Two strictly correlated electrons in a nanocrystal of 12 cubes

In continuous space, the density ρ is constant on unit cubes, listed with their lowest corners: A (2,1,0) 0.2, B (1,0,1) 0.1, C (2,0,1) 0.3, D (0,1,1) 0.1, E (1,1,1) 0.1, F (2,1,1) 0.2, G (0,0,2) 0.2, H (1,0,2) 0.1, J (0,1,2) 0.2, K (1,1,2) 0.1, L (2,1,2) 0.3, M (1,0,3) 0.1. Pairs at distance d repel with w = 1/d. V is the least mean repulsion of any plan, a joint distribution of the 2 positions with density ρ.

Bounds on V are rounded outwards (lower ones down, upper ones up). Gaps come from the printed numbers.

With ∫rρ = (3.5, 2.2, 3.9) and ∫r²ρ = 19.60, the mean d² of a pair is at most 2(19.60 − 32.3/2) = 6.90, which would need a fixed centre of mass. As w is falling and convex in d², V ≥ 0.380.

A plan on cell centres becomes a continuous one, with the same distances, when all particles slide together across their cells. This one gives V ≤ 0.460:
probability | cells | d² | repulsion, rounded
0.1 | AH | 6 | 0.4082
0.1 | AL | 4 | 0.5000
0.1 | BL | 3 | 0.5774
0.2 | CJ | 6 | 0.4082
0.1 | CK | 3 | 0.5774
0.1 | DL | 5 | 0.4472
0.1 | EM | 5 | 0.4472
0.2 | FG | 6 | 0.4082

For a lower bound, take any plan and round each coordinate up or down at random, independently and without bias, to a mesh of spacing h. That adds a variance of h²/6 on average, so if w″ ≤ κ the repulsion rises by at most κh²/6 for each pair and axis, or κh²/2 in all. Lowering 1/d to (3c² − d²)/(2c³) for d < c makes κ = 2/c³. Whatever the plan, each cell's weight goes equally to its corners, giving node occupations m. So for any potential u on the nodes, the rounded plan costs at least the mesh bound, Σmu + min(repulsion − Σu), minimized over all their configurations. For h = 1 and c = 2.6, with an optimal u rounded:
y = 1, z = 0, x = 2, 3: m = 0.025, 0.025; u = 0.047, 0.028
y = 2, z = 0, x = 2, 3: m = 0.025, 0.025; u = 0.03, 0.011
y = 0, z = 1, x = 1, 2, 3: m = 0.0125, 0.05, 0.0375; u = 0.084, 0.104, 0.06
y = 1, z = 1, x = 0, 1, 2, 3: m = 0.0125, 0.0375, 0.1125, 0.0875; u = 0.057, 0.134, 0.177, 0.104
y = 2, z = 1, x = 0, 1, 2, 3: m = 0.0125, 0.025, 0.0625, 0.05; u = 0.047, 0.113, 0.134, 0.084
y = 0, z = 2, x = 0, 1, 2, 3: m = 0.025, 0.05, 0.0625, 0.0375; u = 0.049, 0.125, 0.159, 0.08
y = 1, z = 2, x = 0, 1, 2, 3: m = 0.0625, 0.1125, 0.15, 0.1; u = 0.088, 0.198, 0.226, 0.121
y = 2, z = 2, x = 0, 1, 2, 3: m = 0.0375, 0.0625, 0.0875, 0.0625; u = 0.071, 0.149, 0.18, 0.104
y = 0, z = 3, x = 0, 1, 2: m = 0.025, 0.05, 0.025; u = 0.029, 0.075, 0.096
y = 1, z = 3, x = 0, 1, 2, 3: m = 0.05, 0.0875, 0.075, 0.0375; u = 0.049, 0.125, 0.162, 0.096
y = 2, z = 3, x = 0, 1, 2, 3: m = 0.025, 0.0375, 0.05, 0.0375; u = 0.032, 0.105, 0.125, 0.075
y = 0, z = 4, x = 1, 2: m = 0.0125, 0.0125; u = 0, 0.015
y = 1, z = 4, x = 1, 2: m = 0.0125, 0.0125; u = 0.015, 0.032
Rounded down, Σmu is 0.2411 and the minimum is 0.1235, with particles at (1, 1, 1) and (3, 1, 3).

Finer meshes, with upper bounds from sliding plans across cells of side h (the best of which stands for V in gap/V), give
h | nodes | c | mesh bound | κh²/2, rounded up | V ≥ | V ≤ | gap/V | time
1 | 42 | 2.6 | 0.364 | 0.057 | 0.307 | 0.460 | 37% | 0.01 s
1/2 | 195 | 2.4 | 0.393 | 0.019 | 0.374 | 0.423 | 12% | 0.05 s
1/3 | 532 | 2.4 | 0.3987 | 0.0081 | 0.3906 | 0.4151 | 5.9% | 0.3 s
1/4 | 1125 | 2.3 | 0.4028 | 0.0052 | 0.3976 | 0.4124 | 3.6% | 2 s

Averages over the finest plan (uncertified):
one electron in | its partner's position | distance
A, around (2.5, 1.5, 0.5) | (1.6, 0.9, 2.6) | 2.5
B, around (1.5, 0.5, 1.5) | (2.5, 1.7, 2.5) | 2.2
C, around (2.5, 0.5, 1.5) | (0.9, 1.6, 2.4) | 2.4
D, around (0.5, 1.5, 1.5) | (2.6, 1.0, 2.3) | 2.4
E, around (1.5, 1.5, 1.5) | (2.2, 0.6, 2.8) | 2.3
F, around (2.5, 1.5, 1.5) | (0.7, 0.5, 2.7) | 2.6
G, around (0.5, 0.5, 2.5) | (2.5, 1.5, 1.7) | 2.5
H, around (1.5, 0.5, 2.5) | (2.5, 1.8, 0.8) | 2.5
J, around (0.5, 1.5, 2.5) | (2.5, 0.7, 1.5) | 2.5
K, around (1.5, 1.5, 2.5) | (2.6, 0.7, 0.9) | 2.4
L, around (2.5, 1.5, 2.5) | (1.1, 0.8, 1.5) | 2.3
M, around (1.5, 0.5, 3.5) | (2.0, 1.3, 1.2) | 2.6